A one-dimensional mixture of three Bose gases and one Fermi gas with contact repulsion

Spinless particles fill an infinite line, with ħ = 1, total density 1 and pair potentials λc δ(x − x′). We bound the ground-state energy per particle, E, at λ = 0.05, 0.2, 1 and 2.

Species | Density | Mass | c with A | c with B | c with C | c with D
A (boson) | 0.5 | 1 | 4 | 1 | 0 | 2
B (boson) | 0.2 | 1 | 1 | 3 | 3 | 0
C (boson) | 0.1 | 1 | 0 | 3 | 5 | 3
D (fermion) | 0.2 | 1 | 2 | 0 | 3 | –

Bounds on E and e(γ) are rounded outwards (lower ones down, upper ones up). Gaps come from the printed numbers.

A Lieb–Liniger gas of density n, inverse mass μ and coupling g has the energy density μn³e(γ)/2, with γ = g/(μn). Here e rises from γ at weak coupling to π²/3, and is enclosed from its integral equation, at the unrounded γ. The lowest state of any symmetry is bosonic, so this is a lower bound for any set of species that share μ and g. Split H into such pieces, where the μ's of those that hold a species add to at most its 1/mass, and the g's of those that hold a pair to at most its λc. The pieces' energies add to a lower bound. Like fermions never meet, so their coupling counts as ∞.

λ | Piece | n | μ | g | γ | e(γ) ≥ | Energy
0.05 | AB | 0.7 | 0.39 | 0.05 | 0.183 | 0.15205 | 0.010170
0.05 | AD | 0.7 | 0.22 | 0.1 | 0.649 | 0.45422 | 0.017138
0.05 | BC | 0.3 | 0.605 | 0.1 | 0.551 | 0.39683 | 0.003241
0.05 | CD | 0.3 | 0.094 | 0.15 | 5.32 | 1.8198 | 0.002309
0.05 | A | 0.5 | 0.39 | 0.05 | 0.256 | 0.20554 | 0.005010
0.05 | D | 0.2 | 0.686 | ∞ | ∞ | 3.2898 | 0.009027
So E ≥ 0.0468. Unused coupling: BC 0.05.
0.2 | AB | 0.7 | 0.32 | 0.2 | 0.893 | 0.5855 | 0.03213
0.2 | AD | 0.7 | 0.46 | 0.4 | 1.24 | 0.7523 | 0.05935
0.2 | BC | 0.3 | 0.679 | 0.4 | 1.96 | 1.037 | 0.00951
0.2 | CD | 0.3 | 0.321 | 0.6 | 6.23 | 1.949 | 0.00845
0.2 | A | 0.5 | 0.22 | 0.2 | 1.82 | 0.9853 | 0.01355
0.2 | D | 0.2 | 0.219 | ∞ | ∞ | 3.289 | 0.00288
So E ≥ 0.1258. Unused coupling: BC 0.2.
1 | AB | 0.7 | 0.32 | 1 | 4.46 | 1.675 | 0.0919
1 | AD | 0.7 | 0.58 | 2 | 4.93 | 1.756 | 0.1747
1 | BC | 0.3 | 0.58 | 1.9 | 10.9 | 2.371 | 0.0186
1 | CD | 0.3 | 0.418 | 3 | 23.9 | 2.805 | 0.0158
1 | A | 0.5 | 0.1 | 1 | 20.0 | 2.724 | 0.0170
1 | B | 0.2 | 0.1 | 0.1 | 5.00 | 1.768 | 0.0007
1 | C | 0.1 | 0.002 | 0.1 | 500 | 3.263 | 3×10⁻⁶
1 | D | 0.2 | 0.002 | ∞ | ∞ | 3.289 | 0.00003
So E ≥ 0.318. Unused coupling: BC 1.1.
2 | AB | 0.7 | 0.33 | 2 | 8.66 | 2.206 | 0.1248
2 | AD | 0.7 | 0.666 | 4 | 8.58 | 2.199 | 0.2512
2 | BC | 0.3 | 0.666 | 4 | 20.0 | 2.724 | 0.0245
2 | CD | 0.3 | 0.334 | 6 | 59.9 | 3.080 | 0.0139
2 | A | 0.5 | 0.004 | 2 | 1000 | 3.276 | 0.0008
So E ≥ 0.415. Unused coupling: BC 2.

From above, a group of species shares one Lieb–Liniger wavefunction, with μ averaged over its particles and g over its pairs. Groups that overlap are independent, and add the mean field λc n n′ for each two of their species. Separate domains divide the line; n is then the density inside one, and its energy is weighted by its share.

λ | Group | Domain (share) | n | μ | g | γ | e(γ) ≤ | Energy
0.05 | A | 1 (1) | 0.5 | 1 | 0.2 | 0.400 | 0.3030 | 0.01894
0.05 | BC | 1 (1) | 0.3 | 1 | 29/180 | 0.537 | 0.3885 | 0.00524
0.05 | D | 1 (1) | 0.2 | 1 | ∞ | ∞ | 3.290 | 0.01316
Mean field adds 0.01800, so E ≤ 0.0554.
0.2 | A | 1 (1) | 0.5 | 1 | 0.8 | 1.60 | 0.9024 | 0.05640
0.2 | BC | 1 (1) | 0.3 | 1 | 29/45 | 2.15 | 1.101 | 0.01486
0.2 | D | 1 (1) | 0.2 | 1 | ∞ | ∞ | 3.290 | 0.01316
Mean field adds 0.07200, so E ≤ 0.1565.
1 | A | 1 (0.62) | 25/31 | 1 | 4 | 4.96 | 1.763 | 0.2866
1 | C | 1 (0.62) | 5/31 | 1 | 5 | 31.0 | 2.905 | 0.0038
1 | B | 2 (0.38) | 10/19 | 1 | 3 | 5.70 | 1.877 | 0.0520
1 | D | 2 (0.38) | 10/19 | 1 | ∞ | ∞ | 3.290 | 0.0911
So E ≤ 0.434.
2 | A | 1 (0.64) | 25/32 | 1 | 8 | 10.2 | 2.328 | 0.3552
2 | C | 1 (0.64) | 5/32 | 1 | 10 | 64.0 | 3.094 | 0.0038
2 | B | 2 (0.36) | 5/9 | 1 | 6 | 10.8 | 2.365 | 0.0730
2 | D | 2 (0.36) | 5/9 | 1 | ∞ | ∞ | 3.290 | 0.1015
So E ≤ 0.534.

Method | λ = 0.05 | λ = 0.2 | λ = 1 | λ = 2
E ≥, pieces of one species (0.1 s per λ) | 0.0347 | 0.0761 | 0.159 | 0.189
E ≥, pieces of up to two species (0.08 s) | 0.0468 | 0.1258 | 0.318 | 0.415
E ≥, pieces of up to three species (0.08 s) | 0.0468 | 0.1258 | 0.318 | 0.415
E ≥, pieces of up to four species (0.08 s) | 0.0468 | 0.1258 | 0.318 | 0.415
E ≤, all independent | 0.0558 | 0.1602 | 0.580 | 1.030
E ≤, one group | 1.6450 | 1.6450 | 1.645 | 1.645
E ≤, all apart | 0.1586 | 0.3724 | 0.887 | 1.144
E ≤, best grouping | 0.0554 | 0.1565 | 0.434 | 0.534
best gap/upper bound | 16% | 20% | 27% | 22%